LiHe₄¹⁰⁺ as a twisted bow tie: a lower bound from the local energy, built term by term

An electron moves around these fixed nuclei, with positions (x, y, z) in bohr:
  1: charge 3 at (0, 0, 0)
  2: charge 2 at (0.16, 0, 0.348)
  3: charge 2 at (−0.16, 0, 0.348)
  4: charge 2 at (0, 0.16, −0.348)
  5: charge 2 at (0, −0.16, −0.348)
E is the ground-state energy. In atomic units, without the constant repulsion between the nuclei, H = −∇²/2 + V, where V is the sum over the nuclei of −(charge)/(distance from the nucleus). Write Δ for ∇².
A variational calculation with many Gaussians gives E ≈ −23.42 (computed). The task is to prove a lower bound without a basis set.

Terms that are alike share a coefficient, and are written as sums:
  Σ is over all the nuclei
  Σ_A is over nucleus 1
  Σ_B is over nuclei 2, 3, 4 and 5
  Σ_K is over the pairs (2, 3) and (4, 5), 0.32 apart
  Σ_L is over the pairs (1, 2), (1, 3), (1, 4) and (1, 5), 0.38 apart
Inside a sum, a is the electron's distance from the first nucleus and b from the second. So |∇a| = 1 and Δa = 2/a, and c = ∇a·∇b is the cosine of the angle between the directions to the two nuclei. Also r² = x² + y² + z².

The local energy of φ = exp(−S) is
  W = Hφ/φ = V + ΔS/2 − |∇S|²/2.
For any state ψ, integration by parts gives ⟨ψ|H − W|ψ⟩ = ∫|∇ψ − ψ∇φ/φ|²/2 ≥ 0, so E ≥ inf W (Barta's inequality). Here S must be finite inside the region. It may have cusps, but no kink across a surface, which would add a delta function to W. W is concave in the coefficients of S, so optimizing them is a convex problem with one constraint for each configuration, and only a few constraints are active. Adding a multiple of f to S changes W at the rate Δf/2 − ∇S·∇f. It can raise the best bound by at most its coefficient times the sum of these rates, weighted by the active constraints' Lagrange multipliers. Limits are for ε → 0⁺. Where W diverges, the constraint is that its leading coefficient is not negative, and the rates are those of that coefficient. The rates use the printed coefficients. Multipliers and optimized values are only computed. The multipliers add up to 1, apart from those where W diverges, and negligible ones are left out. “Proved” means that W ≥ the bound was verified for all configurations by interval arithmetic on boxes, with 1/r as a coordinate far away, and with each pole bounded through its coefficient. Proved bounds are rounded down, and the gaps and their percentages come from the bounds and E as printed.

Start with S = α Σ_A(a) + β Σ_B(a), a product of orbitals on all the nuclei. W's poles at the nuclei must not be negative, so α ≥ 3 and β ≥ 2. But far away all the ∇a are parallel, so |∇S|² tends to at least 121, and the best bound is only −121/2. S needs each cusp only near its own nucleus.

Each new term comes from a scan of simple ones, with additive constants sized from the variational calculation. Every candidate in turn is added, with all the coefficients roughly optimized, and one is picked by how close its bound comes to the computed E, with a penalty for a long formula. The other candidates shown are sampled afterwards, favouring those that gain, but leaving out any that beat it or nearly tie. Pairs of the candidates shown are tried too, though some may be skipped. A pair is kept only if it looks clearly better than those tried that include the term picked and have no tiny coefficient. The search also tries dropping a term that it added earlier, or changing any additive constant in it. These tries are reported only when they are adopted.

Round 1. About 140 candidates are tried for a term γf, including these:
  f = 1/Σ(a), for which, with m for the sum, ∇m = Σ((1)∇a), Δm = Σ(2/a) and Δf = 2|∇m|²/m³ − Δm/m².
  f = ln(Σ(exp(−2.5a))), for which, with m for the sum, ∇m = Σ((−2.5 exp(−2.5a))∇a), Δm = Σ((6.25 − 5/a) exp(−2.5a)) and Δf = Δm/m − |∇m|²/m².
  f = ln(Σ(1/(0.5 + a))), for which, with m for the sum, ∇m = Σ((−1/(0.5 + a)²)∇a), Δm = Σ(2/(0.5 + a)³ − 2/(a(0.5 + a)²)) and Δf = Δm/m − |∇m|²/m².
  f = ln(5 Σ_A(exp(−2.5a)) + Σ_B(exp(−2.5a))).
With all the coefficients optimized again:
  f | best γ | bound
  1/Σ(a) | −4.9 | −48.6
  ln(Σ(exp(−2.5a))) | −1.8 | −24.4
  ln(Σ(1/(0.5 + a))) | −4.2 | −26.1
  ln(5 Σ_A(exp(−2.5a)) + Σ_B(exp(−2.5a))) | −2.7 | −23.8
Keep ln(5 Σ_A(exp(−2.5a)) + Σ_B(exp(−2.5a))), so that S = α Σ_A(a) + β Σ_B(a) + γ ln(5 Σ_A(exp(−2.5a)) + Σ_B(exp(−2.5a))).
With γ = −2.7, β = 0.33 and α = −2.08, E ≥ −23.85 is proved, which leaves a gap of 0.43 to the computed E.
At the optimum, the active constraints are:
  (1) (0, 0.18, 0.05), 0.19 from nucleus 1: multiplier 0.67
  (2) (0, 0.29, −0.39), 0.14 from nucleus 4: multiplier 0.33

Round 2. About 110 candidates are tried for a term δf, including these:
  f = Σ_B(1/(0.03 + a²)), Δf = Σ_B(8a²/(0.03 + a²)³ − 6/(0.03 + a²)²).
  f = Σ_K((a − b)²), Δf = Σ_K(12 − 4a/b − 4b/a − 4c).
  f = Σ_A(ln(0.3 + a)), Δf = Σ_A(2/(a(0.3 + a)) − 1/(0.3 + a)²).
  f = Σ_B(√(0.1 + a²)), Δf = Σ_B(3/√(0.1 + a²) − a²/((0.1 + a²)√(0.1 + a²))).
  f = ln(Σ(1/(0.5 + a))).
With all the coefficients optimized again:
  f | rates at (1), (2) | weighted sum | best δ | bound
  Σ_B(1/(0.03 + a²)) | 150, 100 | 130 | 0.0013 | −23.71
  Σ_K((a − b)²) | 0.43, −2.7 | −0.60 | −0.028 | −23.83
  Σ_A(ln(0.3 + a)) | 0.87, −4.8 | −1.0 | −0.073 | −23.78
  Σ_B(√(0.1 + a²)) | 3.8, −5.5 | 0.73 | 0.35 | −23.57
  ln(Σ(1/(0.5 + a))) | −0.087, 1.7 | 0.50 | 0.72 | −23.65
Keep Σ_B(√(0.1 + a²)), so that S = α Σ_A(a) + β Σ_B(a) + γ ln(5 Σ_A(exp(−2.5a)) + Σ_B(exp(−2.5a))) + δ Σ_B(√(0.1 + a²)).
With δ = 0.35, γ = −2.93, β = 0.05 and α = −2.536, E ≥ −23.577 is proved, which leaves a gap of 0.16.
At the optimum, the active constraints are:
  (1) (0.17, 0, −0.05), 0.18 from nucleus 1: multiplier 0.61
  (2) (0, 0.43, −0.46), 0.29 from nucleus 4: multiplier 0.25
  (3) (0.21, 0, 0.3), 0.069 from nucleus 2: multiplier 0.14

Round 3. About 100 candidates are tried for a term ηf, including these:
  f = ln(2 Σ_A(exp(−6a)) + Σ_B(exp(−6a))).
  f = Σ_K(ln(0.1 + ab)), Δf = Σ_K(2a/(b(0.1 + ab)) + 2b/(a(0.1 + ab)) + 2c/(0.1 + ab) − a²/(0.1 + ab)² − b²/(0.1 + ab)² − 2abc/(0.1 + ab)²).
  f = Σ_A(ln(0.1 + a²)), Δf = Σ_A(6/(0.1 + a²) − 4a²/(0.1 + a²)²).
  f = 1/Σ(a).
  f = Σ_L((a − b)³), Δf = Σ_L(−6a²/b + 30a + 6b²/a − 30b − 12ac + 12bc).
With all the coefficients optimized again:
  f | rates at (1), (2), (3) | weighted sum | best η | bound
  ln(2 Σ_A(exp(−6a)) + Σ_B(exp(−6a))) | −2.4, 18, −40 | −2.6 | −0.028 | −23.545
  Σ_K(ln(0.1 + ab)) | 3.4, −19, 34 | 2.1 | 0.011 | −23.560
  Σ_A(ln(0.1 + a²)) | 8.8, −12, −1.9 | 2.1 | 0.017 | −23.549
  1/Σ(a) | −0.548, 2.14, −0.879 | 0.078 | no gain (meaning under about 1% of what is left to gain)
  Σ_L((a − b)³) | −2.1, −0.63, −1.4 | −1.6 | −0.022 | −23.555
Keep ln(2 Σ_A(exp(−6a)) + Σ_B(exp(−6a))), so that S = α Σ_A(a) + β Σ_B(a) + γ ln(5 Σ_A(exp(−2.5a)) + Σ_B(exp(−2.5a))) + δ Σ_B(√(0.1 + a²)) + η ln(2 Σ_A(exp(−6a)) + Σ_B(exp(−6a))).
With η = −0.03, δ = 0.34, γ = −2.63, β = 0.108 and α = −2.172, E ≥ −23.549 is proved, which leaves a gap of 0.13.
At the optimum, the active constraints are:
  (1) (0, 0.1, 0.2), 0.22 from nucleus 1: multiplier 0.49
  (2) (0.37, 0, 0.5), 0.26 from nucleus 2: multiplier 0.34
  (3) (0, 0.11, 0.02), 0.11 from nucleus 1: multiplier 0.13
  (4) (0.23, 0, 0.35), 0.070 from nucleus 2: multiplier 0.04

Round 4. About 90 candidates are tried for a term ζf, including these:
  f = Σ_K(ln(0.3 + ab)), Δf = Σ_K(2a/(b(0.3 + ab)) + 2b/(a(0.3 + ab)) + 2c/(0.3 + ab) − a²/(0.3 + ab)² − b²/(0.3 + ab)² − 2abc/(0.3 + ab)²).
  f = √(0.3 + r²), Δf = 3/√(0.3 + r²) − r²/((0.3 + r²)√(0.3 + r²)).
  f = z²/(0.1 + r²), Δf = 2/(0.1 + r²) − 14z²/(0.1 + r²)² + 8r²z²/(0.1 + r²)³.
  f = z²/√(0.03 + r²), Δf = −7z²/((0.03 + r²)√(0.03 + r²)) + 3r²z²/((0.03 + r²)²√(0.03 + r²)) + 2/√(0.03 + r²).
With all the coefficients optimized again:
  f | rates at (1), (2), (3), (4) | weighted sum | best ζ | bound
  Σ_K(ln(0.3 + ab)) | 4.8, −11, 6.3, 8.9 | −0.21 | −0.016 | −23.543
  √(0.3 + r²) | 1.39, −2.85, 1.94, −0.846 | −0.070 | −0.12 | −23.537
  z²/(0.1 + r²) | −6.4, −2.6, 8.5, −4.0 | −3.1 | −0.014 | −23.524
  z²/√(0.03 + r²) | −2.7, −3.3, 4.6, −2.2 | −1.9 | −0.020 | −23.526
Keep z²/(0.1 + r²), so that S = α Σ_A(a) + β Σ_B(a) + γ ln(5 Σ_A(exp(−2.5a)) + Σ_B(exp(−2.5a))) + δ Σ_B(√(0.1 + a²)) + η ln(2 Σ_A(exp(−6a)) + Σ_B(exp(−6a))) + ζz²/(0.1 + r²).
With ζ = −0.014, η = −0.073, δ = 0.35, γ = −2.28, β = 0.14 and α = −1.721, E ≥ −23.527 is proved, which leaves a gap of 0.11.

So far, S = −1.721 Σ_A(a) + 0.14 Σ_B(a) − 2.28 ln(5 Σ_A(exp(−2.5a)) + Σ_B(exp(−2.5a))) + 0.35 Σ_B(√(0.1 + a²)) − 0.073 ln(2 Σ_A(exp(−6a)) + Σ_B(exp(−6a))) − 0.014z²/(0.1 + r²)
gives E ≥ −23.527. The gap is 0.46% of the binding energy, −E.

The search went further. Those steps are left out, as each gained little or was not proved, but they did lead to a better bound. The best one proved is E ≥ −23.516, which leaves a gap of 0.096, and comes from
  S = −1.69 Σ_A(a) + 0.1414 Σ_B(a) − 2.27 ln(5 Σ_A(exp(−2.5a)) + Σ_B(exp(−2.5a))) + 0.35 Σ_B(√(0.1 + a²)) − 0.07 ln(2 Σ_A(exp(−6a)) + Σ_B(exp(−6a))) − 0.015z²/(0.1 + r²) − 0.16 Σ_K((a − b)⁴).